Si–D stretches of the chlorosilyl radical, deuterated, with 3 quanta

In the chlorosilyl radical (SMILES [SiH2]Cl), take 2 Si–D bonds that share their Si atom (with D in place of H), and no other motion. With Δrᵢ a bond's extension and Morse parameters a = 1.52 Å⁻¹, let xᵢ = aᵢΔrᵢ ∈ ℝ, pᵢ = −i∂/∂xᵢ and yᵢ = 1 − exp(−xᵢ). Masses, angles and B3LYP/def2-TZVPP force constants, rounded, give in cm⁻¹

H = 20.7(p₁² + p₂²) − p₁p₂ + 30100(y₁² + y₂²) − 320y₁y₂.

With eigenvalues E₀ ≤ E₁ ≤ … counted by multiplicity, enclose the cluster E₆ to E₉, in which the bonds share 3 quanta. All claims are about this model, not about experiment.

Bounds, including derived ones and the highest Ritz value, are rounded outwards (lower ones down, upper ones up), and the fraction paid for each cross term is rounded up. Percentages come from the printed numbers.

Uncoupled, the Morse levels are 1578.696(v + ½) − 20.7(v + ½)². In products of those states the cluster's diagonal energies are 6055.6 for |30⟩, |03⟩; 6138.0 for |21⟩, |12⟩. Moving one quantum gives elements such as ⟨30|H|21⟩ = −37.1 and ⟨21|H|12⟩ = −42.9; for harmonic bonds 1 and 2 with a single quantum it would be −0.5·38.13 − 160/38.13 = −23.3, where 38.13 is √(30100/20.7). The eigenvalues of this block are the usual local-mode estimate, and are not bounds.

To count levels, pay for each cross term out of its two squares (2|ab| ≤ a² + b²). That leaves 0.975 of the pᵢ² terms and 0.994 of the yᵢ² terms, so H is at least a sum of Morse oscillators with levels 1554.154(v + ½) − 20.1825(v + ½)². It gives E₆ ≥ 5964.3, which is 67.9 too low. But it has just 10 states with at most 3 quanta, and the lowest of the others, |04⟩, proves E₁₀ ≥ 7357.

That is 1166 above the highest Ritz value in those 10 products, 6190.72, so Temple's inequality, with that Ritz vector's variance, gives E₉ ≥ 6189.70. For the other levels it would divide by spacings inside the cluster. Lehmann's method needs only the outer gap: if (H − λ)(H − 7357) is negative on a j-dimensional space, then E_(10−j) > λ. The table gives the distance between Lehmann's and Ritz's bounds before rounding (but with their floating-point margins), for three levels and for the widest in the cluster, which is also given relative to the cluster's spread of 158.

quanta in the basis | functions | E₀ | E₆ | E₉ | widest | widest/spread | time
≤ 3 | 10 | 8.8×10⁻⁵ | 0.71 | 1.0 | 1.1 | 0.70% | 20 ms
≤ 5 | 21 | 3.4×10⁻⁷ | 0.097 | 0.030 | 0.097 | 0.061% | 20 ms
≤ 7 | 36 | 5.4×10⁻⁸ | 0.00067 | 0.00025 | 0.00067 | 0.00042% | 30 ms
≤ 9 | 55 | 6.9×10⁻⁸ | 5.9×10⁻⁶ | 3.1×10⁻⁶ | 6.1×10⁻⁶ | 3.9×10⁻⁶% | 40 ms

The best enclosures are 1568.22153 ≤ E₀ ≤ 1568.22154 and the following. The last column is the Ritz state's weight on products with all quanta in one bond, uncertified.

level | enclosure | block's eigenvalue | which is | weight
E₆ | [6032.18352, 6032.18353] | 6032.443 | too high | 0.73
E₇ | [6045.69604, 6045.69606] | 6046.000 | too high | 0.93
E₈ | [6117.92900, 6117.92901] | 6118.300 | too high | 0.27
E₉ | [6190.26203, 6190.26204] | 6190.567 | too high | 0.07

The same calculation encloses the lower clusters. The lowest 2 levels of a cluster span [44.702, 44.703] with 1 quantum, [28.772, 28.773] with 2 and [13.512, 13.513] with 3. So for these Si–D bonds the span provably shrinks from 1 to 3 quanta.

Gaps and ratios use the printed bounds unless stated. Intermediate decimals and uncertified values are each rounded from full precision.